A lower bound worked in full for HPS with S–P–H at 135°, (4e, 3o)

The model geometry is Cs, with these bond lengths in Å: P–S 1.93; P–H 1.45. Angle: H–P–S 102°. From there the angle S–P–H is set to 135°. H is the Coulomb Hamiltonian of 4 electrons in the 3 natural orbitals of a ¹A′ CASSCF/cc-pVDZ solution, with 14 inner orbitals (12 a′, 2 a″) kept full.

Orbitals (Cs labels; main atomic weights):
1 (a′): σ*(P–S); P 3s 45%, S 3s 21%, P 3p 18%
2 (a″): π(P–S); S 3p 60%, P 3p 39%
3 (a″): π*(P–S); P 3p 60%, S 3p 39%

With E_pq = Σ_σ a†_pσ a_qσ, and leaving out the constant energy of the nuclei and inner orbitals, H = Σ h_pq E_pq + ½ Σ (pq|rs)(E_pq E_rs − δ_qr E_ps). The integrals below, rounded to whole millihartrees (mEh), define this finite model, whose lower bounds say nothing about the continuum. Those not related to them by permutation symmetry are zero.
h₁₁ = −1591, h₂₂ = −1397, h₃₃ = −1211, h₂₃ = 7
(11|11) = 398, (22|22) = 373, (33|33) = 366, (11|22) = 321, (11|33) = 345, (22|33) = 355
(12|12) = 29, (13|13) = 56, (23|23) = 105
(11|23) = 23, (12|13) = 11, (22|23) = −32, (23|33) = −1

Enclose its lowest singlet energy E by a trial state and a certificate short enough to check.

Energy bounds are rounded outwards (lower ones down, upper ones up), and floors on eigenvalues are rounded down. Gaps come from the printed energies.

The determinant Φ with occupations |220⟩ has E₀ = 2h₁₁ + 2h₂₂ + (11|11) + (22|22) + 4(11|22) − 2(12|12) = −3979. These orthogonal functions have its spin:
E₃₂²Φ/2, with coupling to Φ (23|23) = 105, lies −2h₂₂ + 2h₃₃ − (22|22) + (33|33) − 4(11|22) + 4(11|33) + 2(12|12) − 2(13|13) = 407 above it
E₃₁²Φ/2, with coupling to Φ (13|13) = 56, lies −2h₁₁ + 2h₃₃ − (11|11) + (33|33) − 4(11|22) + 4(22|33) + 2(12|12) − 2(23|23) = 712 above it
On Φ and these, H − E₀ has the lower triangle [0; 105, 407; 56, 29, 712]. The coefficients 1, −0.24, −0.07 give E ≤ −3979 − 30.3336/1.0625 ≤ −4007.54. Full CI, which is numerically exact, gives E ≤ −4007.570, so the correlation energy E₀ − E is 28.570 mEh.

On 4 electrons, H is a sum over pairs of K = (h + h′)/3 + v, where h and h′ act on the pair's two electrons and v is their repulsion. A singlet has on average 3 singlet and 3 triplet pairs. Each costs at least K's lowest eigenvalue for its spin (the D condition). The normalized pair 11 has 2×(−1591)/3 + 398 = −662.7, and 12 has (−1591 − 1397)/3 + 321 ± 29. Here are K's blocks, as rounded lower triangles, each with a floor on its eigenvalues that was proved by exact elimination.
Singlet 11, 22, 23, 33: [−662.7; 29.0, −558.3; 15.6, −42.0, −409.3; 56.0, 105.0, 1.9, −441.3] ≥ −677.5
Singlet 12, 13: [−646.0; 36.3, −533.0] ≥ −656.7
Triplet 12, 13: [−704.0; 14.3, −645.0] ≥ −707.3
Triplet 23: at least −619.4
So E ≥ −3×677.5 − 3×707.3 = −4154.4, a gap of 514% of the correlation energy.

Holes give the Q condition. The full shell has the Fock elements F₁₁ = −1591 + 398 + 2×321 − 29 + 2×345 − 56 = 54, F₂₂ = −1397 + 373 + 2×321 − 29 + 2×355 − 105 = 194, F₃₃ = −1211 + 366 + 2×345 − 56 + 2×355 − 105 = 394 and F₂₃ = 9, and the energy tr(h + F) = −3557. Its 2 holes have −F for h and the same repulsion, and form one singlet pair.
Singlet 11, 22, 23, 33: [290.00; 29.00, −15.00; 15.56, −57.98, −128.00; 56.00, 105.00, −14.14, −422.00] ≥ −450.58
Singlet 12, 13: [102.00; 25.00, −47.00] ≥ −51.09
So E ≥ −3557 − 450.58 = −4007.58, which is exact but for rounding, since any state of one pair is allowed.